Exactly solvable pieces for the SU(3) Heisenberg model on the stacked square-kagome lattice, J = (1/4, 1, 2/3, 3/4)

SU(3) spins, each with three colours, sit on the infinite stacked square-kagome lattice (identical layers directly above each other). Its 3D cell has six sites (A1, A2, B1 to B4), and B2(0,1,0) is B2 shifted by (0,1,0) cells. Each cell's 18 bonds form four symmetry classes:
class 1, J₁ = 1/4: A1–B1, A1–B2(0,1,0), A1–B3, A1–B4(0,1,0), A2–B1(−1,0,0), A2–B2(−1,0,0), A2–B3, A2–B4 (in a layer, making sheets)
class 2, J₂ = 1: B1–B2, B1–B3, B2–B4, B3–B4 (in a layer, making squares)
class 3, J₃ = 2/3: A1–A1(0,0,1), A2–A2(0,0,1) (between layers, making chains)
class 4, J₄ = 3/4: B1–B1(0,0,1), B2–B2(0,0,1), B3–B3(0,0,1), B4–B4(0,0,1) (between layers, making chains)
H = Σ J Pᵢⱼ counts each bond once, and Pᵢⱼ swaps two sites' colours. Bound the ground-state energy per site, e.

Decimal bounds are rounded outwards (lower ones down, upper ones up). Gaps and percentages come from the printed numbers.

Let pₖ be the mean of ⟨P⟩ over class k. The classes have 4/3, 2/3, 1/3 and 2/3 bonds per site, so e = (1/3)p₁ + (2/3)p₂ + (2/9)p₃ + (1/2)p₄. An operator inequality on a small piece, averaged over its symmetry copies, constrains p₁, p₂, p₃ and p₄ in any state. Minimizing e under such constraints gives a lower bound. A piece's sites are numbered as listed. The sum C of all swaps within a set equals Σ (column − row) over the boxes of its Young diagram, which has at most three rows, and subsets' diagrams combine by the Littlewood–Richardson rule. Diagrams are given by row lengths, in the order of the C terms.

Single bonds allow −1 ≤ p₁, p₂, p₃, p₄ ≤ 1, so e ≥ −31/18, with the optimum p = (−1, −1, −1, −1).

Stars.
(a) On the three-arm star {B1, B2, B3, B1(0,0,1)}, P₁₂+P₁₃+P₁₄ = C(1…4) − C(2…4) has minimum −2, at [2,1,1] [2,1] (C = −2, 0), and next −1, at [3,1] [3] (C = 2, 3). Its bonds 1–2, 1–3 (class 2) and 1–4 (class 4) give 2p₂ + p₄ ≥ −2, which the last optimum's −3 violates.
(b) On the four-arm star {A1, B1, B3, A1(0,0,1), A1(0,0,−1)}, P₁₂+P₁₃+P₁₄+P₁₅ = C(1…5) − C(2…5) has minimum −2, at [2,2,1] [2,2] (C = −2, 0) and [3,1,1] [3,1] (C = 0, 2), and next −1, at [4,1] [4] (C = 5, 6). Its bonds 1–2, 1–3 (class 1) and 1–4, 1–5 (class 3) give 2p₁ + 2p₃ ≥ −2, which the last optimum's −4 violates.
(c) The four-arm star {B1, A1, B2, B3, A2(1,0,0)} has the levels of (b). Its bonds 1–2, 1–5 (class 1) and 1–3, 1–4 (class 2) give 2p₁ + 2p₂ ≥ −2, which the last optimum's −4 violates.
(d) The four-arm star {B1, B2, B3, B1(0,0,1), B1(0,0,−1)} has the levels of (b). Its bonds 1–2, 1–3 (class 2) and 1–4, 1–5 (class 4) give 2p₂ + 2p₄ ≥ −2, which the last optimum's −4 violates.
By (a), (b), (c) and (d), e = (1/18)(2p₂ + p₄) + (1/9)(2p₁ + 2p₃) + (1/18)(2p₁ + 2p₂) + (2/9)(2p₂ + 2p₄) ≥ −1/9 − 2/9 − 1/9 − 4/9 = −8/9, now at p = (0, −1, −1, 0).

Simplices gain nothing, as p = (0, −1, −1, 0) still satisfies the one inequality kept for these pieces: 2p₁ + p₂ ≥ −3, from equal weights on the triangle {A1, B1, B3}.

Complete multipartite pieces.
(e) On the square {B1, B4, B2, B3} (opposite corners first), P₁₃+P₁₄+P₂₃+P₂₄ = C(1…4) − C(3,4) − C(1,2) has minimum −2, at [2,1,1] [2] [1,1] (C = −2, 1, −1) and [2,2] [2] [2] (C = 0, 1, 1), up to swapping like groups of sites, and next 0, for example at [2,1,1] [1,1] [1,1] (C = −2, −1, −1). Its four bonds of class 2 give 4p₂ ≥ −2, which the last optimum's −4 violates.
The new optimum also rests on a piece of an earlier kind.
(f) On the six-arm star {A1, B1, B3, A1(0,0,1), A1(0,0,−1), B2(0,1,0), B4(0,1,0)}, P₁₂+P₁₃+P₁₄+P₁₅+P₁₆+P₁₇ = C(1…7) − C(2…7) has minimum −2, at [3,3,1] [3,3] (C = 1, 3), [4,2,1] [4,2] (C = 3, 5) and [5,1,1] [5,1] (C = 7, 9), and next −1. Its bonds 1–2, 1–3, 1–6, 1–7 (class 1) and 1–4, 1–5 (class 3) give 4p₁ + 2p₃ ≥ −2, which the last optimum's −2 just meets.
By (b), (d), (f) and (e), e = (1/18)(2p₁ + 2p₃) + (1/4)(2p₂ + 2p₄) + (1/18)(4p₁ + 2p₃) + (1/24)(4p₂) ≥ −1/9 − 1/2 − 1/9 − 1/12 = −29/36, now at p = (0, −1/2, −1, −1/2).

Pieces with weighted inner bonds gain nothing, as p = (0, −1/2, −1, −1/2) still satisfies all 14 inequalities kept for these pieces, which aren't listed here.

Trial states give upper bounds.
A group of n sites, antisymmetrized in n colours, has P = −1 inside. Between groups of n and m sites with s colours in common, ⟨P⟩ = s/(nm).
Colour {A1, A1(0,0,1), A1(0,0,−1)} with 1,2,3, {A2, A2(0,0,1), A2(0,0,−1)} with 1,2,3, {B1, B3, B4} with 1,2,3, {B2, B1(0,0,−1), B2(0,0,−1)} with 1,2,3, {B1(0,0,1), B2(0,0,1), B4(0,0,1)} with 1,2,3 and {B3(0,0,1), B3(0,0,2), B4(0,0,2)} with 1,2,3, and repeat by (1,0,1), (0,1,1) and (0,0,3). Then p₁ = 1/3, p₂ = (6 × (−1) + 6 × 1/3)/12 = −1/3, p₃ = (4 × (−1) + 2 × 1/3)/6 = −5/9 and p₄ = (2 × (−1) + 10 × 1/3)/12 = 1/9, so e ≤ −29/162 < −0.1790.
Random colours have e = 31/54, and the trial state gains 61/81 on that.

Each row keeps the pieces above it, except in the last column. Gaps run from the exact fractions above to the −29/162 of the trial state, relative to that gain.
pieces added | inequalities kept for these pieces (the strongest for each left side) | e ≥ | gap | e ≥ from these and single bonds
single bonds | 8 | −1.7223 | 205% | −1.7223
stars | 21 | −0.8889 | 94% | −0.8889
simplices | 1 | −0.8889 | 94% | −1.7223
complete multipartite pieces | 3 | −0.8056 | 83% | −0.8889
pieces with weighted inner bonds | 14 | −0.8056 | 83% | −1.7223
The last column also rests on:
  2p₁ + p₃ + p₄ ≥ −2, from equal weights on the square {A1, B1(0,0,1), B1, A1(0,0,1)} (opposite corners first)
  2p₂ + 2p₄ ≥ −2, from equal weights on the square {B1, B2(0,0,1), B2, B1(0,0,1)} (opposite corners first)
  for complete multipartite pieces, e = (1/18)p₃ + (1/6)(2p₁ + p₃ + p₄) + (1/12)(4p₂) + (1/6)(2p₂ + 2p₄) ≥ −1/18 − 1/3 − 1/6 − 1/3 = −8/9
Of the inequalities kept in all rows together, 30 aren't printed above, as no bound in the table needs them.

So −0.8056 ≤ e ≤ −0.1790. The trial state leaves slack 14/9 in (b), 14/9 in (d), 20/9 in (f) and 2/3 in (e). Multiplied by 1/18, 1/4, 1/18 and 1/24, that is 14%, 62%, 20% and 4% of the gap of 203/324. With e ≤ −29/162, single bonds and the lettered inequalities force −0.500 ≤ p₂ ≤ 0.815; p₄ ≤ 0.754.

With unweighted pieces alone, the bound depends on the number of colours as follows:
colours | inequalities that decide | e ≥
2 | 2p₃ ≥ −1 (two-arm star); 2p₂ + 2p₄ ≥ −1 (four-arm star); 2p₁ + p₂ ≥ 0 (triangle) | −13/36
3 | 2p₁ + 2p₃ ≥ −2 (four-arm star); 2p₂ + 2p₄ ≥ −2 (four-arm star); 4p₁ + 2p₃ ≥ −2 (six-arm star); 4p₂ ≥ −2 (square) | −29/36
4 | p₂ ≥ −1 (bond); p₃ ≥ −1 (bond); 2p₂ + 2p₄ ≥ −3 (four-arm star); 2p₁ + 2p₂ + 2p₄ ≥ −3 (six-arm star) | −41/36
5 | p₂ ≥ −1 (bond); p₃ ≥ −1 (bond); p₄ ≥ −1 (bond); 2p₁ + 2p₂ + 2p₄ ≥ −4 (six-arm star) | −25/18
6 | p₂ ≥ −1 (bond); p₃ ≥ −1 (bond); p₄ ≥ −1 (bond); 2p₁ + 2p₂ + 2p₄ ≥ −5 (six-arm star) | −14/9
8 | p₁ ≥ −1 (bond); p₂ ≥ −1 (bond); p₃ ≥ −1 (bond); p₄ ≥ −1 (bond) | −31/18